Extinction rate of a population with infection, one-way infection and triplet annihilation

Each site of an infinite chain is empty (0) or holds a particle (1). Strings of adjacent sites change as follows:
1 → 0 at rate 1
10 → 11 and 01 → 11 at rate 0.25 each
10 → 11 at rate 1
111 → 000 at rate 1
Bound the gap α above the empty state: the supremum of the rates at which the mean particle number decays exponentially from every finite start.

Bounds are rounded outwards (lower ones down, upper ones up). The percentage width comes from the printed bounds.

Let [w] count the occurrences of a pattern w, with * for any site, and let a prime denote the expected rate of change. Empty sites can be eliminated, as in [10] = [1] − [11]. Then
[1]′ = 0.5[1] − 1.5[11] − 3[111]
[11]′ = 1.5[1] − 3.5[11] + 1.5[1*1] − 3.5[111] − 2[1111]
[1*1]′ = 1.5[11] − 2[1*1] − 2.5[111] + 1.5[1**1] − 0.25[1*11] − 1.25[11*1] − 2[1111] − [1*111] − [111*1]
[111]′ = 1.5[11] + 1.5[1*1] − 7[111] + 1.25[1*11] + 0.25[11*1] − 3.5[1111] − 2[11111]

Lower bounds. These equations need not close. It is enough to find a combination F, at least a multiple of the particle number, with F′ ≤ −γF in every finite configuration; then α ≥ γ.
- F = [1] has F′ = 0.5[1] − 1.5[11] − 3[111]. On the configurations 1, 11, 101, 111, 1001, 1011, 1101, 1111, −F′/F is −0.50, 0.25, −0.50, 1.50, −0.50, 0, 0, 2.13. In general −F′ + 0.5F = 1.5[11] + 3[111] ≥ 0, which does not show decay.
- F = 15[1] − 7[11] = 8[1] + 7[01] has F′ = −3[1] + 2[11] − 10.5[1*1] − 20.5[111] + 14[1111]. On the configurations 1, 11, 101, 111, 1001, 1011, 1101, 1111, −F′/F is 0.20, 0.17, 0.55, 1.16, 0.20, 0.46, 0.46, 1.38. In general −F′ − 0.17F = 0.045[1] + 0.405[010] + 10.5[101] + 16.595[111] + 14[0111] ≥ 0, so α ≥ 0.17.
- F = 50[1] − 26[11] − 15[1*1] + 9[111] = 18[1] + 17[01] + 15[001] + 6[011] has F′ = −14[1] + 7[11] + 4.5[1*1] − 84.5[111] − 22.5[1**1] + 15[1*11] + 21[11*1] + 50.5[1111] + 15[1*111] + 15[111*1] − 18[11111]. On the configurations 1, 11, 101, 111, 1001, 1011, 1101, 1111, −F′/F is 0.28, 0.28, 0.28, 1.17, 0.51, 0.35, 0.29, 1.19. In general −F′ − 0.27F = 0.05[1] + 0.92[11] + 5.17[111] + 0.45[0010] + 47.5[0111] + 22.5[1001] + 7.05[1011] + 15[00111] + 1.5[01101] + 12[01111] + 13.5[11100] ≥ 0, so α ≥ 0.27.

Upper bounds. Ending the process once its particles span more than 3 sites only speeds the decay. The shapes 1, 11, 101, 111 then have the generator G = [[−2.5,1.5,0,0], [2,−3.5,0,1.5], [2,0,−5,1.5], [0,2,1,−5.5]]. The vector f = (29, 32, 20, 18) has −Gf = (24.5, 27, 15, 15) ≤ 0.845f, so α ≤ 0.845. Widths 2, 4, 6, 9, 12 with f optimized give 1.20, 0.664, 0.555, 0.5205, 0.5146 (the last in 4 s).

An F with F′ ≥ −γF likewise gives α ≤ γ. Linear programs over the patterns up to each length, verified in integers, give:
length | α ≥ | α ≤ | seconds
1 | fails (≈ −0.50) | 4.00 | 0.2
2 | 0.177 | 1.50 | 0.2
3 | 0.292 | 1.14 | 0.2
4 | 0.480 | 0.739 | 0.2
5 | 0.503 | 0.608 | 0.4
6 | 0.5104 | 0.558 | 0.7
8 | 0.5131 | 0.525 | 9

So 0.5131 ≤ α ≤ 0.5146, a width of 0.29% of the upper bound. Of the lengths tried, 2 is the first to prove exponential extinction.